Three biased qubits on a chain with antisymmetric exchange, and one mode with anisotropic coupling

With Pauli matrices X, Y, Z and an untruncated oscillator a, in units of a's quantum,
H = 0.5(X₁ + Z₁ + X₂ + Z₂ + X₃ + Z₃) + 0.25(X₁Z₂ − Z₁X₂ + X₂Z₃ − Z₂X₃) + a†a + [(0.2(X₁ + X₃) + 0.1i(Y₁ + Y₃) − 0.4X₂ − 0.2iY₂)a† + h.c.].
Bound the ground energy E from below, by sums of squares and by constraints on the ground state's moments.

Bounds are rounded outwards (lower ones down, upper ones up). Gaps and percentages come from the printed numbers.

H is real. A Ritz state with up to 8 quanta gives E ≤ −2.36323113, which is S ≈ 0.151 below the uncoupled level at −2.212. Dropping the square A†A with A = 0.2(X₁ + X₃) + 0.1i(Y₁ + Y₃) − 0.4X₂ − 0.2iY₂ + a leaves −0.3 + 0.5(X₁ + X₂ + X₃) + 0.54(Z₁ + Z₃) + 0.66Z₂ + 0.16(X₁X₂ + X₂X₃) + 0.25(X₁Z₂ − Z₁X₂ + X₂Z₃ − Z₂X₃) + 0.04(Y₁Y₂ + Y₂Y₃) − 0.08X₁X₃ − 0.02Y₁Y₃, so E ≥ −2.6057, a gap of 1.6 S.

Any other squares A†A may be dropped too, if what remains acts on the qubits alone. Letting A combine a, a† and qubit operators of the same symmetry gives −2.3678, closing 98% of that gap. Further terms in A, the best pair first, with the runners-up in brackets:
Z₂X₃a and Z₂X₃a†: −2.36337, 99.9% closed (in their place, the pair with X₁Z₂a would reach about −2.36349 and that with Z₂a −2.36369).

Pruned and rounded, such a certificate is H = R + Σ Qᵢⱼvᵢ†vⱼ, with Q positive semidefinite and given by its lower triangle:
v = (X₁, iY₁, X₂, iY₂, X₃, iY₃, Z₁Z₂, a, a†),
Q = [0.095; −0.057, 0.051; −0.17, 0.1, 0.318; 0.122, −0.104, −0.215, 0.222; 0.054, −0.02, −0.104, 0.044, 0.046; −0.004, 0.015, 0.004, −0.03, 0.009, 0.013; −0.028, 0.027, 0.048, −0.056, −0.007, 0.01, 0.017; 0.115, 0.034, −0.249, −0.059, 0.164, 0.084, 0.035, 0.906; 0.085, −0.066, −0.151, 0.141, 0.036, −0.016, −0.035, 0, 0.094].
Expanding reproduces H's terms with oscillators, here up to adjoints:
X₁a: 0.115 + 0.085 = 0.2
iY₁a: −0.034 − 0.066 = −0.1
X₂a: −0.249 − 0.151 = −0.4
iY₂a: 0.059 + 0.141 = 0.2
X₃a: 0.164 + 0.036 = 0.2
iY₃a: −0.084 − 0.016 = −0.1
a†a: 0.906 + 0.094 = 1
Z₁Z₂a: 0.035 − 0.035 = 0
What remains is R = −0.856 + 0.5(X₁ + X₂ + X₃) + 0.386Z₁ + 0.07Z₂ + 0.518Z₃ + 0.34X₁X₂ + 0.196X₁Z₂ + 0.208(Y₁Y₂ + X₂X₃) − 0.138Z₁X₂ − 0.108X₁X₃ − 0.03Y₁Y₃ + 0.25(X₂Z₃ − Z₂X₃) + 0.06Y₂Y₃ + 0.014Z₁Z₂X₃, whose lowest eigenvalue gives E ≥ −2.432. This short version closes 72% of the first gap.

Allowing every A that is linear in the oscillator is the same as minimizing ⟨H⟩ over moments of degree 2 with all ⟨A†A⟩ ≥ 0, and gives −2.36323114. An eigenstate also has ⟨[H, O]⟩ = 0.
A ground state has ⟨O†[H, O]⟩ ≥ 0 as well, since O cannot lower its energy. One case limits the fourth moment:
O = a²: ⟨0.4(X₁a†²a + X₃a†²a) + 0.2i(Y₁a†²a + Y₃a†²a) − 0.8X₂a†²a − 0.4iY₂a†²a + 2a†²a²⟩ ≤ 0.

With O running over the products whose commutator fits the degree, and ⟨Oᵢ†[H, Oⱼ]⟩ a positive matrix, these constraints leave the bound at −2.36323114, a gap of 6.6e-8 S, both at degree 2 (199 moments, 0.3 s) and at degree 4 (491 moments, 8 s). The solver's residuals are bounded with the ground state's ‖aᵏψ‖ ≤ 1.2ᵏ, which follows from taking those powers for O. Maximizing ⟨H⟩ under all the constraints gives E ≤ −2.3632306 with no trial state.

With ⟨H⟩ held below the Ritz bound, the squares and commutators of degree 4, with the limits on fourth moments, enclose these moments of the equal mixture of ground states:
moment | optimum with squares of degree 2 (uncertified) | proved
⟨X₁⟩ | −0.440 | [−0.4397, −0.4396]
⟨Z₁⟩ | −0.856 | [−0.8559, −0.8558]
⟨X₂⟩ | −0.509 | [−0.5090, −0.5089]
⟨Z₂⟩ | −0.738 | [−0.7380, −0.7379]
⟨X₃⟩ | −0.858 | [−0.8576, −0.8575]
⟨Z₃⟩ | −0.478 | [−0.4778, −0.4776]
⟨X₁Z₂⟩ | 0.321 | [0.3205, 0.3206]
⟨Z₁X₂⟩ | 0.487 | [0.4873, 0.4874]
⟨X₂Z₃⟩ | 0.198 | [0.1982, 0.1983]